One electron on the bare nuclei of C₃H₃NO (SMILES N#CC1CO1)

The 8 nuclei of C₃H₃NO are fixed by this idealized Z-matrix, in bohr and degrees:
N1
C2 N1 2.2
C3 C2 2.7 N1 180
C4 C3 2.85 C2 120
O5 C4 2.7 C3 58 C2 100
H6 C3 2.05 C2 117 C4 −155
H7 C4 2.05 C3 119 O5 −105
H8 C4 2.05 C3 118 O5 105
One nonrelativistic electron in ℝ³ has H = −½Δ − Σ Zᵢ/rᵢ in atomic units. We enclose the deepest levels of this ion, C₃H₃NO³⁵⁺.

Bounds are rounded outwards (lower ones down, upper ones up). Percentages come from the printed numbers.

Near a nucleus Z, the other 7 attract by Φ + U₁ + U₂ + …, where the multipole Uₗ has the angular mean square (Mₗrˡ)²/(2l+1), so M₁ is the field. Its 1s level should be near e = −Z²/2 − Φ. Distances are shown rounded, but all sums use them unrounded.
N1: Φ = 6/2.2 + 6/4.9 + 6/6.79 + 8/6.45 + 1/6.11 + 1/6.76 + 1/8.63 ≈ 6.503, so e ≈ −31.003. The fields, 1.2 from C2, 0.25 from C3, 0.19 from O5, 0.13 from C4 and 3 more, combine to M₁ = 1.85; M₂ = 0.660 and M₃ = 0.272.
C2: Φ = 7/2.2 + 6/2.7 + 6/4.81 + 8/4.50 + 1/4.06 + 1/5.23 + 1/6.56 ≈ 9.020, so e ≈ −27.020. The fields, 1.4 from N1, 0.82 from C3, 0.40 from O5, 0.26 from C4 and 3 more, combine to M₁ = 0.301; M₂ = 1.06 and M₃ = 0.179.
C3: Φ = 7/4.9 + 6/2.7 + 6/2.85 + 8/2.69 + 1/2.05 + 1/4.24 + 1/4.22 ≈ 9.686, so e ≈ −27.686. The fields, 1.1 from O5, 0.82 from C2, 0.74 from C4, 0.29 from N1 and 3 more, combine to M₁ = 1.27; M₂ = 0.466 and M₃ = 0.289.
C4: Φ = 7/6.79 + 6/4.81 + 6/2.85 + 8/2.7 + 1/4.22 + 2×1/2.05 ≈ 8.560, so e ≈ −26.560. The fields, 1.1 from O5, 0.74 from C3, 0.26 from C2, 0.24 from H7 and 3 more, combine to M₁ = 1.69; M₂ = 0.439 and M₃ = 0.227.
O5: Φ = 7/6.45 + 6/4.50 + 6/2.69 + 6/2.7 + 2×1/4.05 + 1/4.06 ≈ 7.609, so e ≈ −39.609. The fields, 0.83 from C3, 0.82 from C4, 0.30 from C2, 0.17 from N1 and 3 more, combine to M₁ = 1.81; M₂ = 0.404 and M₃ = 0.119.

Cutting space into disjoint balls and their exterior, with Neumann conditions, lowers every level. For a nucleus alone in a ball of radius d, the slopes of hydrogen's regular s and p solutions at Zd give floors, in units of Z²: O (d = 1) has its first two levels above −0.501×64 and −0.159×64; N (d = 0.8) has its first two levels above −0.503×49 and −0.181×49; C (d = 0.9) has its first two levels above −0.504×36 and −0.183×36; H (d = 0.6) has no level under −2.557. In O5's ball the others attract by at most Σ Z/(distance − 1) ≈ 7/5.45 + 6/3.50 + 6/1.69 + 6/1.7 + 2×1/3.05 + 1/3.06, which rounds up to 11.1. The exterior's potential is harmonic, so it is lowest on some ball's surface. For each ball, here are that attraction, the floors under its first two levels, and the floor under the potential on its surface.
ball | others | first | second | surface
N1 | 8.7 | −33.4 | −17.6 | −17.5
C2 | 13.3 | −31.5 | −19.9 | −20.0
C3 | 14.1 | −32.3 | −20.7 | −20.8
C4 | 12.3 | −30.5 | −18.9 | −19.0
O5 | 11.1 | −43.2 | −21.3 | −19.1
H6 (the worst H) | 11.6 | −14.2 | – | −13.3
So at most 5 levels lie under ρ = −21.3, set by O5's second level, and the ground energy is at least −43.2, against −648 for the united atom.

With that count, Temple's lower bound lies about σ²/(−21.3 − e) under the energy of a trial function with variance σ². A plain 1s has σ² ≈ M₁²/Z² + 9M₂²/2Z⁴ + 45M₃²/Z⁶. The factor 1 + Σ Uₗ(1/(lZ²) + r/((l+1)Z)), over l ≤ L, cancels those multipoles and gains about 9M₁²/4Z⁴ + 15M₂²/2Z⁶ + 525M₃²/8Z⁸.
N1: σ² ≈ 1.85²/49 + 0.660²/534 + 0.272²/2614 ≈ 0.071, and with every remainder bounded it is at most 0.071, costing 0.071/9.70 = 0.0073. Polarizing gains 0.0032 + 2.8×10⁻⁵ + 8.4×10⁻⁷, and leaves σ² ≤ 0.0013, 0.00015, 9.7×10⁻⁵ for L = 1, 2, 3.
C2: σ² ≈ 0.301²/36 + 1.06²/288 + 0.179²/1037 ≈ 0.0064, and with every remainder bounded it is at most 0.0067, costing 0.0067/5.72 = 0.0012. Polarizing gains 0.00016 + 0.00018 + 1.3×10⁻⁶, and leaves σ² ≤ 0.0041, 8.6×10⁻⁵, 4.8×10⁻⁵ for L = 1, 2, 3.
C3: σ² ≈ 1.27²/36 + 0.466²/288 + 0.289²/1037 ≈ 0.046, and with every remainder bounded it is at most 0.047, costing 0.047/6.39 = 0.0074. Polarizing gains 0.0028 + 3.5×10⁻⁵ + 3.3×10⁻⁶, and leaves σ² ≤ 0.0011, 0.00019, 8.2×10⁻⁵ for L = 1, 2, 3.
C4: σ² ≈ 1.69²/36 + 0.439²/288 + 0.227²/1037 ≈ 0.080, and with every remainder bounded it is at most 0.081, costing 0.081/5.26 = 0.015. Polarizing gains 0.0050 + 3.1×10⁻⁵ + 2.0×10⁻⁶, and leaves σ² ≤ 0.0015, 0.00031, 0.00024 for L = 1, 2, 3.
O5: σ² ≈ 1.81²/64 + 0.404²/910 + 0.119²/5825 ≈ 0.051, and with every remainder bounded it is at most 0.052, costing 0.052/18.3 = 0.0028. Polarizing gains 0.0018 + 4.7×10⁻⁶ + 5.5×10⁻⁸, and leaves σ² ≤ 0.00029, 2.9×10⁻⁵, 2.5×10⁻⁵ for L = 1, 2, 3.

Lehmann's method treats the 5 functions together: if (H−λ)(H−ρ) is negative on the span of m of them, m levels lie between λ and ρ. Terms between sites are bounded by Cauchy–Schwarz. This and Ritz's upper bounds take 0.5 s of interval arithmetic. The table has each level's enclosure without polarization, its widths before rounding as L grows, and the best enclosure.
level | near | L=0 | widths at L=1, 2, 3 | best | width/Φ
1 | O5 | [−39.6119, −39.6090] | 2×10⁻⁵, 1×10⁻⁶, 1×10⁻⁶ | [−39.610848, −39.610846] | 3×10⁻⁵%
2 | N1 | [−31.0108, −31.0034] | 0.0001, 1×10⁻⁵, 9×10⁻⁶ | [−31.006690, −31.006679] | 0.0002%
3 | C3 | [−27.6935, −27.6862] | 0.0002, 3×10⁻⁵, 1×10⁻⁵ | [−27.68913, −27.68911] | 0.0002%
4 | C2 | [−27.0215, −27.0202] | 0.0007, 2×10⁻⁵, 1×10⁻⁵ | [−27.02066, −27.02063] | 0.0003%
5 | C4 | [−26.576, −26.559] | 0.0003, 5×10⁻⁵, 4×10⁻⁵ | [−26.56482, −26.56477] | 0.0006%

The C levels spread over at least 1.12, from C3 up to C4. To more digits C4's e is in [−26.5597387, −26.5597386], so level 5 lies between 0.00503 and 0.00509 below it. The balls' −43.2 was 9.1% too low.